Low levels of a Coulomb-plus-square-root potential for charmonium, bounded by tangent power laws

In the continuum in three dimensions, H = −0.625∇² + V(r), in GeV and GeV⁻¹, for two quarks of mass 1.6, with V(r) = −0.35/r + 0.7√r. A level (n,ℓ) has n radial nodes and angular momentum ℓ. Bound (0,0), (0,1), (0,2), (0,3), (2,0), (1,2), (0,4), (2,1) and (3,0), with errors relative to each level's kinetic energy.

Bounds are rounded outwards (lower ones down, upper ones up). Errors and gaps come from the printed numbers.

Here V′ = 0.35/r² + 0.35/√r is positive, and V″ = −0.7/r³ − 0.175/r^(3/2). If V is a convex function of h(r), each tangent c + a h lies below V and bounds every level from below, by min–max. Concavity gives upper bounds. Any contact radius t is valid. The tables round the best t, and give the tangent's a and c, the level in the potential a h, and the bound that results. Errors are measured from the middle of the node count's intervals, in the last table.

For h = −1/r, rV″ + 2V′ = 0.525/√r is positive, so V is convex in h. Then a = 0.35(1 + t^(3/2)) and c = 1.05√t. The Coulomb levels give E ≥ c − 0.4a²/N², with N = n + ℓ + 1. This is best where t³V′ = 0.35(t + t^(5/2)) equals 1.25N².
level | N | t | a | c | level of a h | lower | error
(0,0) | 1 | 1.37 | 0.9112 | 1.2290 | −0.3321 | 0.896 | 34%
(0,1) | 2 | 2.7 | 1.903 | 1.7253 | −0.3621 | 1.363 | 23%
(0,2) | 3 | 3.8 | 2.943 | 2.0468 | −0.3849 | 1.661 | 17%
(0,3) | 4 | 4.9 | 4.1463 | 2.3243 | −0.4298 | 1.894 | 13%
(2,0) | 3 | 3.8 | 2.943 | 2.0468 | −0.3849 | 1.661 | 71%
(1,2) | 4 | 4.9 | 4.1463 | 2.3243 | −0.4298 | 1.894 | 37%
(0,4) | 5 | 5.9 | 5.366 | 2.5504 | −0.4607 | 2.089 | 11%
(2,1) | 4 | 4.9 | 4.1463 | 2.3243 | −0.4298 | 1.894 | 58%
(3,0) | 4 | 4.9 | 4.1463 | 2.3243 | −0.4298 | 1.894 | 76%

For h = r², rV″ − V′ = −1.05/r² − 0.525/√r is negative, so V is concave in h. Then a = 0.175(1/t³ + 1/t^(3/2)) and c = 0.525(√t − 1/t). The oscillator gives E ≤ c + M√(0.625a), with M = 4n + 2ℓ + 3. This is best where t³V′ = 0.35(t + t^(5/2)) equals 0.3125M².
level | M | t | a | c | level of a h | upper | error
(0,0) | 3 | 2 | 0.0837468 | 0.4800 | 0.6863 | 1.167 | 41%
(0,1) | 5 | 3.3 | 0.03406 | 0.7946 | 0.7295 | 1.525 | 21%
(0,2) | 7 | 4.3 | 0.02183 | 0.9666 | 0.8176 | 1.785 | 14%
(0,3) | 9 | 5.4 | 0.015057 | 1.1228 | 0.8731 | 1.996 | 10%
(2,0) | 11 | 6.4 | 0.011476 | 1.2461 | 0.9316 | 2.178 | 42%
(1,2) | 11 | 6.4 | 0.011476 | 1.2461 | 0.9316 | 2.178 | 25%
(0,4) | 11 | 6.4 | 0.011476 | 1.2461 | 0.9316 | 2.178 | 8.3%
(2,1) | 13 | 7.3 | 0.009323 | 1.3466 | 0.9923 | 2.339 | 34%
(3,0) | 15 | 8.2 | 0.0077702 | 1.4393 | 1.0453 | 2.485 | 41%

For h = √r, rV″ + V′/2 = −0.525/r² is negative, so V is concave in h. Then a = 0.7/t^(3/2) + 0.7 and c = −1.05/t. By scaling, E ≤ c + 0.625ε(1.6a)^(4/5), where ε is a node-count bound for −∇² + √r.
level | ε | t | a | c | level of a h | upper | error
(0,0) | 1.8334 | 1.79 | 0.99229 | −0.58659 | 1.65861 | 1.073 | 15%
(0,1) | 2.3005 | 3 | 0.83472 | −0.3500 | 1.8123 | 1.463 | 4.2%
(0,2) | 2.6576 | 4.1 | 0.784318 | −0.25610 | 1.99186 | 1.7358 | 1.8%
(0,3) | 2.9545 | 5.2 | 0.759033 | −0.20192 | 2.15709 | 1.9552 | 0.97%
(2,0) | 3.0512 | 5.5 | 0.75427 | −0.1909 | 2.2165 | 2.026 | 8.6%
(1,2) | 3.1204 | 5.8 | 0.75011 | −0.1810 | 2.2568 | 2.076 | 2.7%
(0,4) | 3.2124 | 6.2 | 0.745343 | −0.16935 | 2.31148 | 2.1422 | 0.62%
(2,1) | 3.2859 | 6.4 | 0.74323 | −0.1641 | 2.3590 | 2.195 | 4.4%
(3,0) | 3.4522 | 7.1 | 0.73700 | −0.1479 | 2.4618 | 2.314 | 6.7%

A validated node count gives the true levels. They are shown with the gap between the best bounds above, the uncertified kinetic energy and mean radius, and the local power 1 + rV″/V′ there:
level | E between | envelope gap | ⟨T⟩ | ⟨r⟩ | power
(0,0) | 1.0189 and 1.0190 | 49% | 0.360 | 1.84 | 0.07
(0,1) | 1.4476 and 1.4477 | 27% | 0.369 | 3.10 | 0.27
(0,2) | 1.72875 and 1.72876 | 19% | 0.401 | 4.22 | 0.34
(0,3) | 1.95099 and 1.95100 | 14% | 0.433 | 5.25 | 0.38
(2,0) | 1.9866 and 1.9867 | 79% | 0.460 | 5.79 | 0.40
(1,2) | 2.0634 and 2.0635 | 40% | 0.457 | 6.02 | 0.40
(0,4) | 2.13931 and 2.13932 | 11% | 0.464 | 6.24 | 0.41
(2,1) | 2.1740 and 2.1741 | 63% | 0.480 | 6.78 | 0.42
(3,0) | 2.2798 and 2.2799 | 83% | 0.506 | 7.52 | 0.43

Of the eight steps between these levels in order of energy, the envelopes prove (0,0) < (0,1), (0,1) < (0,2), (0,2) < (0,3) and (1,2) < (0,4). Convexity in −1/r itself (Baumgartner–Grosse–Martin) puts (1,2) above (0,3), (2,1) above (1,2) and (3,0) above (2,1), in fact by 0.11, 0.11 and 0.11. Concavity in r² puts (2,0) below (1,2) and (1,2) below (0,4), in fact by 0.077 and 0.076.